Nine strictly correlated electrons in a dome-shaped cloud with a dome-shaped core

In continuous three-dimensional space, nine electrons have a density ρ that is the sum of a part ∝ (1 − r²/4)³ for r < 2, holding 3, and a part ∝ (1 − r²/16) for r < 4, holding 6. Pairs at distance d repel with w = 1/d. V is the least mean repulsion of any plan, a joint distribution of the 9 positions with density ρ.

Bounds on V are rounded outwards (lower ones down, upper ones up), and percentages come from the printed numbers unless stated otherwise.

A first bound uses only ∫r²ρ = 3·(12/11) + 6·(48/7) = 3420/77. As Σ_{i<j} d² = 9Σ|r_i|² − |Σr_i|², the mean d² of the 36 pairs is at most (1/4)·(3420/77) ≈ 11.1, and since w is falling and convex in d², V is at least 36 times w at that d²: V ≥ 10.8.

Upper bounds. The mean number N(r) within r is 1, 2, … at r = 0.783, 1.06, 1.33, 1.71, 2.18, 2.57, 2.93, 3.31. Cut ρ into 1800 thin shells of equal weight, deal them into 200 equally likely configurations, optimize each one's angles and rotate it at random. Placing electrons at N(r) = t, 1 + t, 2 + t, … for 0 < t < 1 gives V ≤ 13.2037, the zigzag t, 2 − t, 2 + t, 4 − t, 4 + t, … gives 13.1515, and annealing the deal gives 13.1432 (7 s).

Lower bounds. Suppose w ≥ g = u(r) + u(r′) + Σ_{l≤L} K_l(r, r′) P_l(cos θ) at all radii and mutual angles θ, where each kernel K_l is positive semidefinite. Summed over all pairs and self-pairs, its term is a sum of squared multipole moments, which average at least those of ρ (zero for l > 0). So V ≥ 8∫ρu + ½∬ρρK₀ − ½Σ∫ρK_l(r, r). A semidefinite program finds g in 18 radial splines, and interval arithmetic checks it everywhere, lowering it slightly where needed. Gaps to the best plan are relative to its repulsion:
L | unknowns | V ≥ | gap | time | g at r = r′ = 2
0 | 171 | 10.2656 | 22% | 5 s | 0.250
1 | 342 | 12.7888 | 2.7% | 6 s | 0.350 + 0.136 cos θ
2 | 513 | 13.0834 | 0.45% | 8 s | 0.380 + 0.183 cos θ + 0.053 P₂
3 | 684 | 13.1160 | 0.21% | 8 s | 0.393 + 0.206 cos θ + 0.080 P₂ + 0.017 P₃
4 | 855 | no gain | 0.21% | 9 s | 0.393 + 0.206 cos θ + 0.079 P₂ + 0.017 P₃
Terms of g under 0.0005 in size are left out.

So 13.1160 ≤ V ≤ 13.1432. What follows is uncertified. In the best plan, multipole fluctuations account for 12% of the unrounded gap (l = 1), 14% (l = 2) and 16% (l = 3). The rest is any other l, w − g on the plan's pairs, and discretization.

The bound's derivative approximates the Kantorovich potential v = δV/δρ; a trap −v would balance the repulsion. The last three columns are averages over the best plan, for an electron at r and for the count within r:
r | N(r) | ρ | v − v(3.7) | r² × outward force | distance to nearest neighbour | count's variance
0.43 | 0.20 | 0.57 | 2.64 | 0.13 | 1.4 | 0.16
0.64 | 0.60 | 0.48 | 2.47 | 0.36 | 1.4 | 0.24
0.92 | 1.47 | 0.34 | 2.19 | 0.87 | 1.4 | 0.32
1.1 | 2.14 | 0.25 | 2.00 | 1.28 | 1.5 | 0.27
1.4 | 3.21 | 0.13 | 1.68 | 2.05 | 1.6 | 0.70
1.7 | 3.99 | 0.058 | 1.37 | 2.81 | 1.7 | 0.17
2.2 | 5.04 | 0.039 | 0.926 | 3.98 | 2.1 | 0.88
2.5 | 5.80 | 0.034 | 0.695 | 4.58 | 2.3 | 0.36
2.8 | 6.63 | 0.029 | 0.489 | 5.10 | 2.3 | 0.30
3.1 | 7.47 | 0.022 | 0.307 | 5.56 | 2.5 | 0.48
3.5 | 8.43 | 0.013 | 0.0954 | 6.05 | 2.8 | 0.73
3.7 | 8.78 | 0.0081 | 0 | 6.26 | 3.0 | 0.39

How closely the rounded series for g follow w at r = r′ = 2:
θ | w | L = 1 | L = 2 | L = 3
15° | 1.915 | 0.481 | 0.604 | 0.678
30° | 0.966 | 0.468 | 0.572 | 0.627
45° | 0.653 | 0.446 | 0.523 | 0.556
60° | 0.500 | 0.418 | 0.465 | 0.479
75° | 0.411 | 0.385 | 0.406 | 0.408
90° | 0.354 | 0.350 | 0.354 | 0.353
105° | 0.315 | 0.315 | 0.311 | 0.314
120° | 0.289 | 0.282 | 0.282 | 0.287
150° | 0.259 | 0.232 | 0.255 | 0.259
180° | 0.250 | 0.214 | 0.250 | 0.250

Each program's dual is a relaxed pair distribution. In any plan 9 + 2⟨Σ_{i<j} P_l(cos θ)⟩ is a mean square, but these distributions need to keep it nonnegative only for l ≤ L:
l | L = 1 | L = 2 | L = 3 | plan
1 | 0.3 | 0.04 | 0.03 | 0.04
2 | −23 | 1.8 | 1.5 | 1.7
3 | 20 | −9 | 1.3 | 2.6
4 | 27 | 33 | 14 | 21
5 | −2.2 | −3 | 16 | 5
6 | −0.6 | 19 | 2.2 | 13

Some of the plan's configurations, as radii and angles from the outermost, with their repulsion before rounding:
3.7 at 0°, 3.7 at 93°, 2.6 at 124°, 1.8 at 128°, 1.8 at 127°, 1.6 at 62°, 1.6 at 62°, 1.0 at 54°, 0.34 at 141°: repulsion 13.1
3.5 at 0°, 3.4 at 89°, 2.7 at 158°, 2.1 at 76°, 2.0 at 75°, 1.5 at 114°, 1.4 at 113°, 0.92 at 26°, 0.50 at 122°: repulsion 13.1
3.4 at 0°, 3.3 at 86°, 2.8 at 165°, 2.2 at 79°, 2.1 at 77°, 1.4 at 110°, 1.3 at 110°, 0.85 at 19°, 0.60 at 125°: repulsion 13.1
3.3 at 0°, 3.0 at 90°, 2.8 at 80°, 2.5 at 137°, 2.2 at 125°, 1.3 at 60°, 1.1 at 49°, 0.91 at 131°, 0.68 at 103°: repulsion 13.1
3.2 at 0°, 3.2 at 82°, 2.9 at 175°, 2.3 at 81°, 2.2 at 80°, 1.3 at 107°, 1.2 at 107°, 0.76 at 129°, 0.75 at 7°: repulsion 13.2